What an optimal P, Q and G certificate looks like

Example 1: CaCl at 4.90 Å (doublet), in cc-pVDZ

CaCl, with its nuclei 4.90 Å apart along z. We keep 9 electrons in 31 localized ROHF/cc-pVDZ orbitals of the doublet, and freeze 28 core electrons. Filled in Hartree–Fock: 1 = s(Cl), 2 = px(Cl), 3 = py(Cl), 4 = pz(Cl). Half filled: 5 = s(Ca). Empty: 6 = px(Ca), 7 = py(Ca), 8 = pz(Ca). Outer (empty, and beyond the valence shells): 9–22 = s, px, py, pz, dxy, dyz, dz², dxz, dx²−y², dxy′, dyz′, dz²′, dxz′, dx²−y²′ on Ca; 23–31 = s, px, py, pz, dxy, dyz, dz², dxz, dx²−y² on Cl.

H is the Hamiltonian in these orbitals, defined by its integrals rounded to doubles, and E₀ is its lowest doublet energy, in this finite basis and not the continuum. Energies are in millihartree, measured from the Hartree–Fock energy, rounded to −1136.22906 hartree. Hartree–Fock means the solution that our iterations reach, which need not be the lowest. Bounds are proved, rounding errors included, and other numbers are only computed. The bounds are rounded outwards, and the windows between them come from the printed numbers. A solve can stop short of its optimum, usually by under 0.1 millihartree, so two solves of the same program can differ slightly.

A lower bound L comes from a semidefinite program that writes H − L as a sum of squares, plus terms that vanish at this electron number and spin. The P, Q and G conditions supply the squares O†O in which O is a sum of terms a_p a_q (P), of terms a†_p a†_q (Q), or of terms a†_p a_q and a constant (G). We take the state with S_z = S.

An upper bound comes from a trial state, for which we try two or more choices of orbitals and starting point, suggested by a rough solve of a larger program that also has squares of cubic operators, and keep the most promising. Apart from the bound, we compute the state's second-order perturbation correction, from a random sample of its terms if there are too many to sum.

A selected-CI trial state of about 1 million determinants in natural orbitals gives E₀ ≤ −157.6, and second-order perturbation theory would lower its energy by 0.05. P, Q and G give E₀ ≥ −215.6, so the window between the bounds is 58.0 wide.

Each condition splits into blocks by the spin of O. Orbitals are numbered as above, with their spins. Every term of G has its Hartree–Fock mean subtracted. A block's weight is the sum of its squared coefficients, its rank counts its orthogonal squares that weigh over 1 millihartree, and its slack is the mean of its squares in the trial state. The slacks add up to the window, apart from rounding.
block | rank | weight | slack
same-spin P | 569 | 50000 | 5.94
opposite-spin P | 632 | 48000 | 13.53
same-spin Q | 1 | 3.0 | 0.00
opposite-spin Q | 12 | 1600 | 8.07
spin-conserving G | 175 | 19000 | 24.60
spin-flip G | 174 | 4300 | 5.77

Let Z be a block's Gram matrix, so that its squares sum to Σ Z_AB A†B over its terms A and B. A term's weight is Z_AA. Completing the square on A splits off Z_AA O†O, with O = Σ_B (Z_AB/Z_AA) B. The bound is tight only if O nearly annihilates the ground state. If Hartree–Fock dominates that state, O is built mostly of terms that annihilate Hartree–Fock, and uses the other terms X to cancel what correlation leaves. If X is nearly orthogonal to the rest of those, its best coefficient is about −Σ_B c_B ⟨X†B⟩/⟨X†X⟩, where the c_B are the coefficients of the terms that annihilate Hartree–Fock. Below, means are in the trial state, in thousandths.

Same-spin P. Here are some of its heaviest terms.
term | orbitals | weight
a16↓ a15↓ | outer dxz(Ca) and outer dz²(Ca) | 320
a15↓ a14↓ | outer dz²(Ca) and outer dyz(Ca) | 320
a16↓ a14↓ | outer dxz(Ca) and outer dyz(Ca) | 300
a15↓ a13↓ | outer dz²(Ca) and outer dxy(Ca) | 280
a14↓ a13↓ | outer dyz(Ca) and outer dxy(Ca) | 280
a17↑ a13↑ | outer dx²−y²(Ca) and outer dxy(Ca) | 260
a16↑ a15↑ | outer dxz(Ca) and outer dz²(Ca) | 260
a17↑ a15↑ | outer dx²−y²(Ca) and outer dz²(Ca) | 240

Complete the square on a16↓ a15↓. Its largest terms are these.
term B | orbitals | coefficient | ⟨B†B⟩
a16↓ a15↓ | outer dxz(Ca) and outer dz²(Ca) | 1.00 | under 0.001
a21↓ a15↓ | outer dxz′(Ca) and outer dz²(Ca) | 0.11 | under 0.001
a20↓ a16↓ | outer dz²′(Ca) and outer dxz(Ca) | −0.10 | under 0.001
a14↓ a13↓ | outer dyz(Ca) and outer dxy(Ca) | −0.05 | under 0.001
a17↓ a16↓ | outer dx²−y²(Ca) and outer dxz(Ca) | 0.05 | under 0.001
With only the terms that annihilate Hartree–Fock, ⟨O†O⟩ would be 0.00. With all its terms it is 0.00.

Complete the square on a17↑ a13↑. Its largest terms are these.
term B | orbitals | coefficient | ⟨B†B⟩
a17↑ a13↑ | outer dx²−y²(Ca) and outer dxy(Ca) | 1.00 | under 0.001
a22↑ a13↑ | outer dx²−y²′(Ca) and outer dxy(Ca) | 0.14 | under 0.001
a18↑ a17↑ | outer dxy′(Ca) and outer dx²−y²(Ca) | −0.13 | under 0.001
a16↑ a14↑ | outer dxz(Ca) and outer dyz(Ca) | 0.07 | under 0.001
With only the terms that annihilate Hartree–Fock, ⟨O†O⟩ would be 0.00. With all its terms it is 0.00.

Opposite-spin P. Here are some of its heaviest terms.
term | orbitals | weight
a15↑ a15↓ | outer dz²(Ca) | 320
a14↑ a14↓ | outer dyz(Ca) | 300
a16↑ a16↓ | outer dxz(Ca) | 300
a15↑ a16↓ | outer dz²(Ca) and outer dxz(Ca) | 290
a15↑ a14↓ | outer dz²(Ca) and outer dyz(Ca) | 290
a14↑ a15↓ | outer dyz(Ca) and outer dz²(Ca) | 280
a16↑ a15↓ | outer dxz(Ca) and outer dz²(Ca) | 280
a17↑ a13↓ | outer dx²−y²(Ca) and outer dxy(Ca) | 270

Complete the square on a15↑ a15↓. Its largest terms are these.
term B | orbitals | coefficient | ⟨B†B⟩
a15↑ a15↓ | outer dz²(Ca) | 1.00 | 0.016
a15↑ a20↓ | outer dz²(Ca) and outer dz²′(Ca) | 0.12 | 0.045
a20↑ a15↓ | outer dz²′(Ca) and outer dz²(Ca) | 0.08 | 0.042
a13↑ a13↓ | outer dxy(Ca) | 0.07 | 0.014
a17↑ a17↓ | outer dx²−y²(Ca) | 0.07 | 0.014
With only the terms that annihilate Hartree–Fock, ⟨O†O⟩ would be 0.00. With all its terms it is 0.00.

Complete the square on a16↑ a15↓. Its largest terms are these.
term B | orbitals | coefficient | ⟨B†B⟩
a16↑ a15↓ | outer dxz(Ca) and outer dz²(Ca) | 1.00 | under 0.001
a16↑ a20↓ | outer dxz(Ca) and outer dz²′(Ca) | 0.12 | under 0.001
a21↑ a15↓ | outer dxz′(Ca) and outer dz²(Ca) | 0.09 | under 0.001
a14↑ a13↓ | outer dyz(Ca) and outer dxy(Ca) | −0.04 | under 0.001
a16↑ a9↓ | outer dxz(Ca) and outer s(Ca) | −0.03 | under 0.001
With only the terms that annihilate Hartree–Fock, ⟨O†O⟩ would be 0.00. With all its terms it is 0.00.

Opposite-spin Q. Here are some of its heaviest terms.
term | orbitals | weight
a†1↑ a†1↓ | s(Cl) | 320
a†1↑ a†2↓ | s(Cl) and px(Cl) | 120
a†2↑ a†2↓ | px(Cl) | 120
a†1↑ a†4↓ | s(Cl) and pz(Cl) | 110
a†4↑ a†4↓ | pz(Cl) | 100
a†2↑ a†1↓ | px(Cl) and s(Cl) | 79
a†4↑ a†1↓ | pz(Cl) and s(Cl) | 74
a†2↑ a†3↓ | px(Cl) and py(Cl) | 47

Complete the square on a†1↑ a†1↓. The largest term of O that doesn't annihilate Hartree–Fock is X = a†27↑ a†27↓, for outer dxy(Cl), with ⟨X†X⟩ = 989. The largest that do are these.
term B | orbitals | coefficient | ⟨B†B⟩ | ⟨X†B⟩
a†1↑ a†1↓ | s(Cl) | 1.00 | 2.6 | −16
a†2↑ a†2↓ | px(Cl) | 0.19 | 6.6 | −34
a†3↑ a†3↓ | py(Cl) | 0.19 | 6.6 | −34
a†4↑ a†4↓ | pz(Cl) | 0.17 | 21.1 | −2
a†1↑ a†23↓ | s(Cl) and outer s(Cl) | −0.08 | 8.6 | 0
a†23↑ a†1↓ | outer s(Cl) and s(Cl) | −0.05 | 11.0 | 0
These suggest −(−1.00·16 − 0.19·34 − 0.19·34 − 0.17·2)/989 = 0.030 for the coefficient of X, and the certificate has 0.068.
With only the terms that annihilate Hartree–Fock, ⟨O†O⟩ would be 6.9. With all its terms it is 8.0.

Spin-conserving G. Here are some of its heaviest terms.
term | orbitals | weight
a†1↓ a23↓ | outer s(Cl) → s(Cl) | 290
a†2↑ a24↑ | outer px(Cl) → px(Cl) | 230
a†1↑ a23↑ | outer s(Cl) → s(Cl) | 220
a†4↑ a29↑ | outer dz²(Cl) → pz(Cl) | 210
a†2↓ a24↓ | outer px(Cl) → px(Cl) | 210
a†4↓ a29↓ | outer dz²(Cl) → pz(Cl) | 190
a†4↓ a26↓ | outer pz(Cl) → pz(Cl) | 190
a†2↑ a30↑ | outer dxz(Cl) → px(Cl) | 190

Complete the square on a†1↓ a23↓. The largest term of O that doesn't annihilate Hartree–Fock is X = a†25↑ a3↑, for py(Cl) → outer py(Cl), with ⟨X†X⟩ = 979. The largest that do are these.
term B | orbitals | coefficient | ⟨B†B⟩ | ⟨X†B⟩
a†1↓ a23↓ | outer s(Cl) → s(Cl) | 1.00 | 2.8 | −23
a†1↑ a23↑ | outer s(Cl) → s(Cl) | 0.82 | 2.9 | −11
a†4↓ a26↓ | outer pz(Cl) → pz(Cl) | 0.53 | 3.3 | −17
a†2↓ a24↓ | outer px(Cl) → px(Cl) | 0.53 | 5.9 | −26
a†3↓ a25↓ | outer py(Cl) → py(Cl) | 0.53 | 5.9 | −37
a†2↑ a24↑ | outer px(Cl) → px(Cl) | 0.44 | 6.2 | −18
a†3↑ a25↑ | outer py(Cl) → py(Cl) | 0.44 | 6.2 | 0
These suggest −(−1.00·23 − 0.82·11 − 0.53·17 − 0.53·26 − 0.53·37 − 0.44·18)/979 = 0.084 for the coefficient of X, and the certificate has 0.109.
With only the terms that annihilate Hartree–Fock, ⟨O†O⟩ would be 66.2. With all its terms it is 1.7.

Complete the square on a†2↑ a24↑. The largest term of O that doesn't annihilate Hartree–Fock is X = a†24↓ a2↓, for px(Cl) → outer px(Cl), with ⟨X†X⟩ = 980. The largest that do are these.
term B | orbitals | coefficient | ⟨B†B⟩ | ⟨X†B⟩
a†2↑ a24↑ | outer px(Cl) → px(Cl) | 1.00 | 6.2 | −37
a†2↓ a24↓ | outer px(Cl) → px(Cl) | 0.85 | 5.9 | 0
a†1↑ a23↑ | outer s(Cl) → s(Cl) | 0.63 | 2.9 | −23
a†1↓ a23↓ | outer s(Cl) → s(Cl) | 0.56 | 2.8 | −12
a†3↑ a25↑ | outer py(Cl) → py(Cl) | 0.53 | 6.2 | −26
a†4↑ a26↑ | outer pz(Cl) → pz(Cl) | 0.52 | 6.6 | −24
These suggest −(−1.00·37 − 0.63·23 − 0.56·12 − 0.53·26 − 0.52·24)/980 = 0.086 for the coefficient of X, and the certificate has 0.126.
With only the terms that annihilate Hartree–Fock, ⟨O†O⟩ would be 85.2. With all its terms it is 2.1.

Spin-flip G. Here are some of its heaviest terms.
term | orbitals | weight
a†1↑ a1↓ | s(Cl) | 130
a†4↑ a29↓ | outer dz²(Cl) → pz(Cl) | 48
a†23↑ a23↓ | outer s(Cl) | 46
a†4↓ a29↑ | outer dz²(Cl) → pz(Cl) | 43
a†5↑ a17↓ | outer dx²−y²(Ca) → s(Ca) | 42
a†5↑ a13↓ | outer dxy(Ca) → s(Ca) | 40
a†3↑ a28↓ | outer dyz(Cl) → py(Cl) | 38
a†4↑ a26↓ | outer pz(Cl) → pz(Cl) | 38

Complete the square on a†1↑ a1↓. The largest term of O that doesn't annihilate Hartree–Fock is X = a†23↑ a1↓, for s(Cl) → outer s(Cl), with ⟨X†X⟩ = 985. The largest that do are these.
term B | orbitals | coefficient | ⟨B†B⟩ | ⟨X†B⟩
a†1↑ a1↓ | s(Cl) | 1.00 | 6.7 | 16
a†23↑ a23↓ | outer s(Cl) | 0.52 | 2.9 | −14
a†29↑ a29↓ | outer dz²(Cl) | −0.28 | 3.5 | 0
a†30↑ a30↓ | outer dxz(Cl) | −0.27 | 3.5 | 0
a†28↑ a28↓ | outer dyz(Cl) | −0.27 | 3.5 | 0
a†31↑ a31↓ | outer dx²−y²(Cl) | −0.26 | 4.3 | 0
a†27↑ a27↓ | outer dxy(Cl) | −0.26 | 4.3 | 0
These suggest −(1.00·16 − 0.52·14)/985 = −0.009 for the coefficient of X, and the certificate has −0.011.
With only the terms that annihilate Hartree–Fock, ⟨O†O⟩ would be 5.5. With all its terms it is 5.5.

Complete the square on a†3↑ a28↓. The largest term of O that doesn't annihilate Hartree–Fock is X = a†29↑ a4↓, for pz(Cl) → outer dz²(Cl), with ⟨X†X⟩ = 723. The largest that do are these.
term B | orbitals | coefficient | ⟨B†B⟩ | ⟨X†B⟩
a†4↑ a29↓ | outer dz²(Cl) → pz(Cl) | 1.09 | 1.2 | 26
a†3↑ a28↓ | outer dyz(Cl) → py(Cl) | 1.00 | 1.8 | −3
a†2↑ a30↓ | outer dxz(Cl) → px(Cl) | 0.90 | 1.8 | −3
a†1↑ a26↓ | outer pz(Cl) → s(Cl) | −0.47 | 0.65 | −4
a†1↑ a4↓ | pz(Cl) → s(Cl) | 0.30 | 5.6 | −3
a†8↑ a29↓ | outer dz²(Cl) → pz(Ca) | 0.16 | 5.0 | −1
a†4↑ a1↓ | s(Cl) → pz(Cl) | −0.15 | 29.4 | −1
a†5↑ a29↓ | outer dz²(Cl) → s(Ca) | 0.15 | 0.15 | 3
These suggest −(1.09·26 − 1.00·3 − 0.90·3 + 0.47·4 − 0.30·3 − 0.16·1 + 0.15·1 + 0.15·3)/723 = −0.033 for the coefficient of X, and the certificate has −0.090.
With only the terms that annihilate Hartree–Fock, ⟨O†O⟩ would be 8.2. With all its terms it is 8.3.

Example 2: BP⁻ at 3.75 Å (doublet), in cc-pVDZ

The definitions and methods carry over from above, with every symbol now referring to this example.

BP⁻, with its nuclei 3.75 Å apart along z. We keep 9 electrons in 26 localized ROHF/cc-pVDZ orbitals of the doublet, and freeze 12 core electrons. Filled in Hartree–Fock: 1 = s(B), 2 = s(P), 3 = px(P), 4 = py(P). Half filled: 5 = pz(B). Empty: 6 = px(B), 7 = py(B), 8 = pz(P). Outer (empty, and beyond the valence shells): 9–17 = s, px, py, pz, dxy, dyz, dz², dxz, dx²−y² on B; 18–26 = s, px, py, pz, dxy, dyz, dz², dxz, dx²−y² on P.

Energies are in millihartree, measured from the Hartree–Fock energy, rounded to −365.12909 hartree.

A selected-CI trial state of about 500,000 determinants in localized orbitals gives E₀ ≤ −263.0, and second-order perturbation theory would lower its energy by 0.52. P, Q and G give E₀ ≥ −343.3, so the window between the bounds is 80.3 wide.

block | rank | weight | slack
same-spin P | 368 | 26000 | 6.63
opposite-spin P | 433 | 31000 | 17.80
same-spin Q | 0 | under 1 | 0.00
opposite-spin Q | 8 | 280 | 3.50
spin-conserving G | 139 | 21000 | 43.11
spin-flip G | 108 | 5700 | 9.16

Same-spin P. Here are some of its heaviest terms.
term | orbitals | weight
a17↓ a13↓ | outer dx²−y²(B) and outer dxy(B) | 230
a17↑ a13↑ | outer dx²−y²(B) and outer dxy(B) | 210
a15↓ a5↓ | outer dz²(B) and pz(B) | 210
a13↓ a6↓ | outer dxy(B) and px(B) | 180
a13↓ a7↓ | outer dxy(B) and py(B) | 180
a14↓ a7↓ | outer dyz(B) and py(B) | 180
a16↓ a6↓ | outer dxz(B) and px(B) | 180
a14↓ a5↓ | outer dyz(B) and pz(B) | 180

Complete the square on a17↓ a13↓. Its largest terms are these.
term B | orbitals | coefficient | ⟨B†B⟩
a17↓ a13↓ | outer dx²−y²(B) and outer dxy(B) | 1.00 | 0.040
a11↓ a10↓ | outer py(B) and outer px(B) | −0.33 | 0.048
a16↓ a14↓ | outer dxz(B) and outer dyz(B) | 0.25 | 0.0096
a7↓ a6↓ | py(B) and px(B) | −0.18 | 14.4
a10↓ a7↓ | outer px(B) and py(B) | −0.14 | 0.16
a11↓ a6↓ | outer py(B) and px(B) | 0.14 | 0.48
With only the terms that annihilate Hartree–Fock, ⟨O†O⟩ would be 0.11. With all its terms it is 0.11.

Complete the square on a16↓ a6↓. Its largest terms are these.
term B | orbitals | coefficient | ⟨B†B⟩
a16↓ a6↓ | outer dxz(B) and px(B) | 1.00 | 0.12
a17↓ a5↓ | outer dx²−y²(B) and pz(B) | 0.43 | 1.0
a12↓ a9↓ | outer pz(B) and outer s(B) | 0.22 | 0.19
a14↓ a7↓ | outer dyz(B) and py(B) | 0.14 | 0.80
a16↓ a3↓ | outer dxz(B) and px(P) | 0.13 | 0.20
a15↓ a5↓ | outer dz²(B) and pz(B) | −0.11 | 0.50
a15↓ a12↓ | outer dz²(B) and outer pz(B) | −0.08 | 0.019
a14↓ a11↓ | outer dyz(B) and outer py(B) | −0.07 | 0.048
With only the terms that annihilate Hartree–Fock, ⟨O†O⟩ would be 0.21. With all its terms it is 0.21.

Opposite-spin P. Here are some of its heaviest terms.
term | orbitals | weight
a9↑ a9↓ | outer s(B) | 190
a18↑ a18↓ | outer s(P) | 180
a15↑ a5↓ | outer dz²(B) and pz(B) | 180
a15↑ a15↓ | outer dz²(B) | 180
a17↑ a6↓ | outer dx²−y²(B) and px(B) | 170
a13↑ a7↓ | outer dxy(B) and py(B) | 170
a1↑ a15↓ | s(B) and outer dz²(B) | 170
a7↑ a17↓ | py(B) and outer dx²−y²(B) | 170

Complete the square on a9↑ a9↓. The largest term of O that doesn't annihilate Hartree–Fock is X = a1↑ a1↓, for s(B), with ⟨X†X⟩ = 932. The largest that do are these.
term B | orbitals | coefficient | ⟨B†B⟩ | ⟨X†B⟩
a9↑ a9↓ | outer s(B) | 1.00 | 1.1 | −31
a11↑ a11↓ | outer py(B) | 0.24 | 0.30 | −14
a10↑ a10↓ | outer px(B) | 0.24 | 0.026 | −5
a12↑ a12↓ | outer pz(B) | 0.23 | 0.23 | −12
a6↑ a6↓ | px(B) | 0.17 | 23.5 | −147
a7↑ a7↓ | py(B) | 0.17 | 12.6 | −14
a5↑ a5↓ | pz(B) | 0.15 | 33.2 | −58
a10↑ a6↓ | outer px(B) and px(B) | −0.11 | 0.25 | 9
These suggest −(−1.00·31 − 0.24·14 − 0.24·5 − 0.23·12 − 0.17·147 − 0.17·14 − 0.15·58 − 0.11·9)/932 = 0.081 for the coefficient of X, and the certificate has 0.124.
With only the terms that annihilate Hartree–Fock, ⟨O†O⟩ would be 9.5. With all its terms it is 0.59.

Complete the square on a13↑ a7↓. The largest term of O that doesn't annihilate Hartree–Fock is X = a3↑ a1↓, for px(P) and s(B), with ⟨X†X⟩ = 770. The largest that do are these.
term B | orbitals | coefficient | ⟨B†B⟩ | ⟨X†B⟩
a13↑ a7↓ | outer dxy(B) and py(B) | 1.00 | 0.15 | 0
a6↑ a17↓ | px(B) and outer dx²−y²(B) | 0.58 | 0.071 | 0
a16↑ a5↓ | outer dxz(B) and pz(B) | 0.38 | 0.15 | −1
a17↑ a6↓ | outer dx²−y²(B) and px(B) | 0.38 | 0.041 | 0
a10↑ a9↓ | outer px(B) and outer s(B) | 0.34 | 0.013 | −1
These suggest −(−0.38·1 − 0.34·1)/770 = 0.001 for the coefficient of X, and the certificate has 0.013.
With only the terms that annihilate Hartree–Fock, ⟨O†O⟩ would be 0.26. With all its terms it is 0.08.

Opposite-spin Q. Here are some of its heaviest terms.
term | orbitals | weight
a†1↑ a†1↓ | s(B) | 120
a†4↑ a†4↓ | py(P) | 29
a†8↑ a†8↓ | pz(P) | 22
a†2↑ a†2↓ | s(P) | 16

Complete the square on a†1↑ a†1↓. The largest term of O that doesn't annihilate Hartree–Fock is X = a†7↑ a†7↓, for py(B), with ⟨X†X⟩ = 138. The largest that do are these.
term B | orbitals | coefficient | ⟨B†B⟩ | ⟨X†B⟩
a†1↑ a†1↓ | s(B) | 1.00 | 39.4 | −14
a†5↑ a†5↓ | pz(B) | 0.21 | 383.5 | −1
a†8↑ a†1↓ | pz(P) and s(B) | 0.04 | 11.7 | −1
These suggest −(−1.00·14 − 0.21·1 − 0.04·1)/138 = 0.103 for the coefficient of X, and the certificate has 0.217.
With only the terms that annihilate Hartree–Fock, ⟨O†O⟩ would be 34.4. With all its terms it is 14.8.

Spin-conserving G. Here are some of its heaviest terms.
term | orbitals | weight
a†1↑ a9↑ | outer s(B) → s(B) | 230
a†2↓ a18↓ | outer s(P) → s(P) | 210
a†1↓ a9↓ | outer s(B) → s(B) | 200
a†5↓ a15↓ | outer dz²(B) → pz(B) | 190
a†2↑ a18↑ | outer s(P) → s(P) | 180
a†8↑ a24↑ | outer dz²(P) → pz(P) | 170
a†8↑ a21↑ | outer pz(P) → pz(P) | 160
a†5↑ a15↑ | outer dz²(B) → pz(B) | 160

Complete the square on a†1↑ a9↑. The largest term of O that doesn't annihilate Hartree–Fock is X = a†12↑ a5↑, for pz(B) → outer pz(B), with ⟨X†X⟩ = 245. The largest that do are these.
term B | orbitals | coefficient | ⟨B†B⟩ | ⟨X†B⟩
a†1↑ a9↑ | outer s(B) → s(B) | 1.00 | 5.4 | −4
a†1↓ a9↓ | outer s(B) → s(B) | 0.92 | 4.6 | −7
a†5↓ a12↓ | outer pz(B) → pz(B) | 0.55 | 7.5 | 0
a†6↓ a10↓ | outer px(B) → px(B) | 0.53 | 0.55 | 0
a†7↓ a11↓ | outer py(B) → py(B) | 0.53 | 16.3 | −2
a†5↑ a12↑ | outer pz(B) → pz(B) | 0.53 | 4.5 | 0
a†6↑ a10↑ | outer px(B) → px(B) | 0.52 | 1.3 | 0
These suggest −(−1.00·4 − 0.92·7 − 0.53·2)/245 = 0.047 for the coefficient of X, and the certificate has 0.108.
With only the terms that annihilate Hartree–Fock, ⟨O†O⟩ would be 14.3. With all its terms it is 2.7.

Complete the square on a†5↓ a15↓. The largest term of O that doesn't annihilate Hartree–Fock is X = a†5↓ a1↓, for s(B) → pz(B), with ⟨X†X⟩ = 571. The largest that do are these.
term B | orbitals | coefficient | ⟨B†B⟩ | ⟨X†B⟩
a†5↓ a15↓ | outer dz²(B) → pz(B) | 1.00 | 2.3 | −11
a†7↑ a14↑ | outer dyz(B) → py(B) | 0.71 | 1.8 | −11
a†6↑ a16↑ | outer dxz(B) → px(B) | 0.71 | 1.1 | 0
a†6↓ a16↓ | outer dxz(B) → px(B) | 0.66 | 1.3 | 0
a†7↓ a14↓ | outer dyz(B) → py(B) | 0.65 | 2.7 | −10
a†1↓ a5↓ | pz(B) → s(B) | 0.59 | 26.2 | 0
These suggest −(−1.00·11 − 0.71·11 − 0.65·10)/571 = 0.044 for the coefficient of X, and the certificate has 0.149.
With only the terms that annihilate Hartree–Fock, ⟨O†O⟩ would be 14.6. With all its terms it is 4.5.

Spin-flip G. Here are some of its heaviest terms.
term | orbitals | weight
a†2↑ a2↓ | s(P) | 110
a†1↑ a15↓ | outer dz²(B) → s(B) | 100
a†2↓ a26↑ | outer dx²−y²(P) → s(P) | 100
a†1↑ a16↓ | outer dxz(B) → s(B) | 100
a†1↑ a14↓ | outer dyz(B) → s(B) | 100
a†2↓ a25↑ | outer dxz(P) → s(P) | 98
a†2↓ a24↑ | outer dz²(P) → s(P) | 97
a†6↓ a17↑ | outer dx²−y²(B) → px(B) | 91

Complete the square on a†2↑ a2↓. The largest term of O that doesn't annihilate Hartree–Fock is X = a†8↑ a2↓, for s(P) → pz(P), with ⟨X†X⟩ = 218. The largest that do are these.
term B | orbitals | coefficient | ⟨B†B⟩ | ⟨X†B⟩
a†2↑ a2↓ | s(P) | 1.00 | 10.8 | −6
a†18↑ a18↓ | outer s(P) | 0.62 | 3.8 | 0
a†22↑ a22↓ | outer dxy(P) | −0.33 | 2.0 | 0
a†26↑ a26↓ | outer dx²−y²(P) | −0.33 | 2.0 | 0
a†23↑ a23↓ | outer dyz(P) | −0.28 | 2.9 | 0
a†25↑ a25↓ | outer dxz(P) | −0.28 | 2.7 | 0
a†24↑ a24↓ | outer dz²(P) | −0.27 | 3.2 | 0
a†21↑ a21↓ | outer pz(P) | 0.17 | 9.3 | 0
These suggest −(−1.00·6)/218 = 0.028 for the coefficient of X, and the certificate has 0.032.
With only the terms that annihilate Hartree–Fock, ⟨O†O⟩ would be 7.1. With all its terms it is 6.8.

Complete the square on a†1↑ a14↓. The largest term of O that doesn't annihilate Hartree–Fock is X = a†14↑ a1↓, for s(B) → outer dyz(B), with ⟨X†X⟩ = 948. The largest that do are these.
term B | orbitals | coefficient | ⟨B†B⟩ | ⟨X†B⟩
a†1↑ a14↓ | outer dyz(B) → s(B) | 1.00 | 2.5 | 16
a†8↑ a14↓ | outer dyz(B) → pz(P) | 0.08 | 0.45 | 0
a†7↑ a5↓ | pz(B) → py(B) | −0.06 | 314.8 | 11
a†5↑ a7↓ | py(B) → pz(B) | −0.05 | 468.9 | 6
a†17↑ a14↓ | outer dyz(B) → outer dx²−y²(B) | 0.05 | 3.5 | 0
a†13↑ a16↓ | outer dxz(B) → outer dxy(B) | −0.05 | 1.4 | 0
These suggest −(1.00·16 − 0.06·11 − 0.05·6)/948 = −0.016 for the coefficient of X, and the certificate has −0.031.
With only the terms that annihilate Hartree–Fock, ⟨O†O⟩ would be 0.56. With all its terms it is 0.51.